Boundary terms in a cluster bound for the extended Hubbard model of polypentalene ladder

An infinite chain of C3H units is modelled by one π orbital on each of the sites A, B, C (carbon). Each cell's bonds, with the far end's cell offset in brackets, are of three types:
  α: A–C, C–B(1), with t = 2.4
  β: B–A(1), with t = 2.4
  γ: A–B, with t = 2.2
Coordination numbers are 3 for A and B, and 2 for C.

  H = Σ_bonds [−t T_ij + V q_i q_j] + Σ_sites (U/2) q_i²,

with T_ij = Σ_σ (c†_iσ c_jσ + h.c.) and q_i = n_i − 1. Here V = 4 and U = 10. Energies are in eV. There is n = 1 electron per site, and e is the ground-state energy per site.

Take the cluster A0 B0 C0 A1 B1 C1, with sites numbered 1 to 6 in that order. Sites are named by position, so B1 is site B of cell 1. Which equalities between the means of equivalent operators raise its lower bound on e most, starting from equal weights?

Bounds are rounded outwards (lower ones down, upper ones up). Gaps and percentages come from the printed numbers.

Averaging a ground state over the lattice's symmetries keeps its energy and gives equivalent terms equal means. The equivalent sites are A ~ B. So if a cluster operator h has the same total coefficient, for each type of term, as one cell of H − μ Σ q_i, then 3e = ⟨h⟩, which is at least the lowest level λ of h over all sectors of particle number and Sᶻ. Each bound has its own best μ, and a cluster's means refer to a mixture of the lowest states of h with the right density. The cluster has the bonds α 13 35 46, β 24, γ 12 45. Equal weights give
  h = −1.6(T_13 + T_35 + T_46) − 2.4 T_24 − 1.1(T_12 + T_45) + 2.5(q_1² + q_2² + q_3² + q_4² + q_5² + q_6²) + (8/3)(q_1 q_3 + q_3 q_5 + q_4 q_6) + 4 q_2 q_4 + 2(q_1 q_2 + q_4 q_5) − μ[0.5(q_1 + q_2 + q_3 + q_4 + q_5 + q_6)],
and e ≥ −2.9104 at μ ≈ 0.00. The largest sector has 400 states. Some of the means that should agree are (uncertified)
  q_1² 0.293, q_2² 0.445, q_4² 0.473, q_5² 0.304;
  q_3² 0.406, q_6² 0.181;
  T_13 1.097, T_35 1.494, T_46 0.988;
  q_1 q_3 −0.172, q_3 q_5 −0.248, q_4 q_6 −0.131;
  T_12 0.825, T_45 0.300;
  q_1 q_2 −0.128, q_4 q_5 −0.062;
  q_1 −0.059, q_2 0.075, q_4 −0.019, q_5 −0.026;
  q_3 0.053, q_6 −0.025.

Upper bounds come from trial states. Uncorrelated sites, filled at random so as to minimize just the on-site terms, have energy 0. A Hartree–Fock state in a quadrupled cell (local spins up to 0.30, hardly any net spin) gives e ≤ −1.7561. Matrix-product states of bond dimension 16, 40 and 100 give e ≤ −1.8808, −1.9587 and −1.9880. A gap is the distance from a lower bound to −1.9880, relative to the energy 1.9880 gained over the uncorrelated sites.

If operators F and G are equivalent in the lattice, a multiple of F − G may be added to h, and the best one forces ⟨F⟩ = ⟨G⟩. We write Y_ij = Σ_σ (c†_iσ c_jσ + h.c.)(n_i,−σ − n_j,−σ)². For the five types of operator whose means disagree most, among simple ones on up to three orbitals, imposing just the most violated relation gives
  T_56 − T_23, with mean 0.646: e ≥ −2.8523;
  Y_35 − Y_46, with mean 0.564: e ≥ −2.8609;
  T_12 − T_45, with mean 0.525: e ≥ −2.8700;
  T_35 − T_46, with mean 0.506: e ≥ −2.8669;
  Y_12 − Y_45, with mean 0.459: e ≥ −2.8654.
Each step below makes such trials and keeps the best, reoptimizing all coefficients. An arrow is a translation, and ~ another symmetry.
step | F | G | their sites | ⟨F⟩, ⟨G⟩ before | both after | lower bound | its rise as a share of the starting gap
1 | T_56 | T_23 | B1 C1 → B0 C0 | 0.448, −0.198 | −0.070 | −2.8523 | 6.3%
2 | q_4² T_35 | q_5² T_46 | A1 C0 B1 ~ B1 A1 C1 | 0.627, 0.209 | 0.496 | −2.7427 | 12%
3 | q_3² T_12 | q_6² T_45 | C0 A0 B0 → C1 A1 B1 | 0.434, 0.068 | 0.110 | −2.6945 | 5.2%
4 | q_3² T_46 | q_6² T_35 | C0 A1 C1 ~ C1 C0 B1 | 0.418, 0.181 | 0.346 | −2.6430 | 5.6%
5 | Y_12 | Y_45 | A0 B0 → A1 B1 | 0.497, 0.207 | 0.321 | −2.6366 | 0.7%
6 | q_4² T_13 | q_2² T_35 | A1 A0 C0 ~ B0 C0 B1 | 0.606, 0.350 | 0.477 | −2.6165 | 2.2%
7 | Y_35 | Y_46 | C0 B1 ~ A1 C1 | 1.103, 0.814 | 0.960 | −2.5918 | 2.7%
8 | q_4² | q_1² | A1 → A0 | 0.419, 0.300 | 0.396 | −2.5782 | 1.5%
9 | T_13 | T_46 | A0 C0 → A1 C1 | 1.325, 1.164 | 1.252 | −2.5712 | 0.8%
10 | q_5 T_46 | q_2 T_13 | B1 A1 C1 → B0 A0 C0 | 0.170, −0.088 | 0.023 | −2.5644 | 0.7%
11 | q_1² T_24 | q_5² T_24 | A0 B0 A1 ~ B1 B0 A1 | 0.473, 0.397 | 0.453 | −2.5591 | 0.6%
12 | q_4² T_35 | q_2² T_13 | A1 C0 B1 ~ B0 A0 C0 | 0.494, 0.382 | 0.470 | −2.5478 | 1.2%

At step 2 the largest mismatch, 0.566 between Y_35 and Y_46, would have gained 0.0413, against 0.1096 for the one kept. Steps 1, 2, 3, 4, 5, 6, 7, 10, 11 and 12 bring in operators that h did not contain. Rounded to three decimals, the final certificate, at μ = −0.107, adds to h
  0.377(T_56 − T_23) + 0.63(q_4² T_35 − q_5² T_46) + 0.505(q_3² T_12 − q_6² T_45) + 0.874(q_3² T_46 − q_6² T_35) + 0.625(Y_12 − Y_45) + 0.213(q_4² T_13 − q_2² T_35) + 0.311(Y_35 − Y_46) + 1.741(q_4² − q_1²) + 0.543(T_13 − T_46) + 0.16(q_5 T_46 − q_2 T_13) + 0.546(q_1² T_24 − q_5² T_24) + 0.559(q_4² T_35 − q_2² T_13).
With 0, 1, 2, … electrons the lowest levels are about 30.68, 16.09, 5.47, −2.38, −6.79, −7.643, −7.644, −7.643, −7.01, −2.17, 5.92, 16.68, 31.32. The proved minimum gives e ≥ −7.6437/3 = −2.5479. A separate certificate, not shown, has less rounded coefficients, and its own minimum over all particle numbers gives −2.5478.

Optimizing the weights of H's terms imposes 14 relations and gives −2.5439. Whole families, with S_i the spin at i, P_ij = c†_i↑ c†_i↓ c_j↓ c_j↑ + h.c., X_ij = Σ_σ (c†_iσ c_jσ + h.c.)(n_i,−σ − ½), S_ij = ½ c†_i σ c_j + h.c. (σ being the Pauli matrices) and R_kij = c†_k↑ c†_k↓ (c_i↓ c_j↑ + c_j↓ c_i↑) + h.c., add to that:
family | more relations | lower bound | share of that gap closed
+ S_k·S_ij | 20 | −2.4964 | 8.5%
+ R_kij | 20 | −2.5080 | 6.5%
+ q_k² T_ij | 20 | −2.5159 | 5.0%
+ T_ij | 3 | −2.5160 | 5.0%
+ q_k T_ij | 20 | −2.5200 | 4.3%
+ Y_ij | 6 | −2.5232 | 3.7%
+ q_k S_i·S_j | 20 | −2.5308 | 2.4%
+ X_ij | 16 | −2.5336 | 1.9%
+ q_i q_j | 3 | −2.5372 | 1.2%
+ q_k² S_i·S_j | 20 | −2.5386 | 1.0%
+ q_k q_i q_j | 6 | −2.5412 | 0.5%
+ q_i q_j² | 16 | −2.5421 | 0.3%
+ S_i·S_j | 6 | −2.5425 | 0.3%
+ q_i² q_j² | 6 | −2.5427 | 0.2%
+ P_ij | 6 | −2.5427 | 0.2%
+ the families on up to two orbitals together | 62 | −2.4898 | 10%
The first eight families' largest mismatches at the optimized weights are S_3·S_12 0.076 against S_6·S_45 −0.062; R_645 0.060 against R_312 −0.045; q_4² T_56 0.089 against q_1² T_23 −0.075; T_56 0.229 against T_23 −0.226; q_3 T_12 0.040 against q_6 T_45 −0.080; Y_56 0.103 against Y_23 −0.114; q_5 S_4·S_6 0.008 against q_2 S_1·S_3 −0.008; X_21 0.019 against X_12 −0.033.
The last row took 3 s from a warm start, and the twelve chosen relations reach 86% of its gain over their starting point.

The gap 0.5018 of the best bound splits among the terms of H by the difference of their uncertified means:
term | coefficient per site | mean in the bound | in the best trial state | part of the gap
q_i² on A and B | 10/3 | 0.39843 | 0.35256 | −0.153
q_i² on C | 5/3 | 0.35916 | 0.31952 | −0.066
T_ij on α bonds | −1.6 | 1.25714 | 1.08740 | 0.272
q_i q_j on α bonds | 8/3 | −0.20398 | −0.15617 | 0.127
T_ij on β bonds | −0.8 | 1.21578 | 0.95705 | 0.207
q_i q_j on β bonds | 4/3 | −0.21585 | −0.14024 | 0.101
T_ij on γ bonds | −11/15 | 0.61872 | 0.62788 | −0.007
q_i q_j on γ bonds | 4/3 | −0.11024 | −0.09486 | 0.021

Result: −2.4898 ≤ e ≤ −1.9880 eV, a gap of 25%. The lower bound comes from adding the families on up to two orbitals together, by a separate certificate that is not shown. The best mean-field energy found, −1.7561, is too high by 0.2319 to 0.7337.